Inner projections for a two-electron quantum dot

Two electrons in ℝ² have H = ½(p₁² + p₂² + r₁² + r₂²) + V in oscillator units, with V = 5/r at distance r. In effective atomic units that is ω = 1/25. E is the lowest level with relative angular momentum 0 (a singlet) and an unexcited centre of mass.

Bounds are rounded outwards (lower ones down, upper ones up). Gaps come from the printed numbers.

Write the state as f(r) times the free exp(−r²/4). On f, H = 2 + K + V, and means ⟨…⟩ have the weight r exp(−r²/2). Here Krᵏ = k rᵏ − k² rᵏ⁻², so Kr = −1/r + r and Kr² = −4 + 2r². Its levels are 0, 2, 4, 6, … ⟨Krᵏ⟩ = 0 and ⟨r⟩ = μ = √(π/2) ≈ 1.253314 give ⟨r⁻¹⟩ = μ, ⟨r²⟩ = 2, ⟨r³⟩ = 3μ, ⟨r⁴⟩ = 8 and ⟨r⁵⟩ = 15μ.

Schwarz's inequality gives V ≥ |g⟩⟨g|/⟨g²/V⟩ for any g. Choosing g = (K − ε)f makes this weaker repulsion solvable: it lifts as many of K's levels above ε as the quadratic form G = ⟨fg⟩ + ⟨g²/V⟩ has negative directions. Try f = 1 + 5r, with Kf = −5/r + 5r and 1/V = r/5:
⟨f²⟩ = ⟨1 + 10r + 25r²⟩ = 1 + 10μ + 50 = 51 + 10μ
⟨f Kf⟩ = ⟨−5/r − 25 + 5r + 25r²⟩ = −5μ − 25 + 5μ + 50 = 25
⟨rf²⟩ = ⟨r + 10r² + 25r³⟩ = μ + 20 + 75μ = 20 + 76μ
⟨rf Kf⟩ = ⟨−5 − 25r + 5r² + 25r³⟩ = −5 − 25μ + 10 + 75μ = 5 + 50μ
⟨r(Kf)²⟩ = ⟨25/r − 50r + 25r³⟩ = 25μ − 50μ + 75μ = 50μ.
So G ≈ 37.533 − 90.599ε + 23.050ε², negative from 0.471 to 3.460. K's next level is 2, so this proves only E − 2 ≥ 2. This f has the exact cusp, so (K + V)f = 25 + 5r, with mean 3.74499 and variance 1.53. Temple's bound would need a mean below the free level 2.

At ε = 3.327, two levels must be lifted:
f = 1 + 0.43r − 0.45r²
g = −0.43/r − 1.527 − 1.00061r + 0.59715r²
⟨fg⟩ ≈ −1.869
⟨g²/V⟩ ≈ 0.9363;
f = 1 − 1.5r − 23r²
g = 1.5/r + 88.673 + 3.4905r + 30.521r²
⟨fg⟩ ≈ ⟨1.5/r + 86.423 − 164.019r − 2014.1938r² − 126.063r³ − 701.983r⁴⟩ ≈ −10235.51
⟨g²/V⟩ ≈ ⟨0.45/r + 53.2038 + 1574.6745r + 142.11784r² + 1084.9922r³ + 42.61342r⁴ + 186.30629r⁵⟩ ≈ 10234.49.
G ≈ [[−0.9327, 0.00832], [0.00832, −1.02]] is negative definite, so E − 2 ≥ 3.327. Bazley's projection on 1, 2, 4, 8 and 16 of K's eigenfunctions gives 2.000, 3.3271, 3.3308, 3.3310 and 3.33130.

Building f from the first n of 1, r, r², …, with Rayleigh–Ritz in the same, encloses E − 2. Gaps are relative to V's shift of this level, about 3.33.
n | lower | upper | gap | time
2 | 1.99 | 3.59 | 48% | 8 ms
3 | 3.327 | 3.342 | 0.45% | 9 ms
4 | 3.332092 | 3.332126 | 0.0010% | 10 ms
6 | 3.3321121159 | 3.3321121186 | 8.1×10⁻⁸% | 20 ms
So 5.3321121159 ≤ E ≤ 5.3321121186.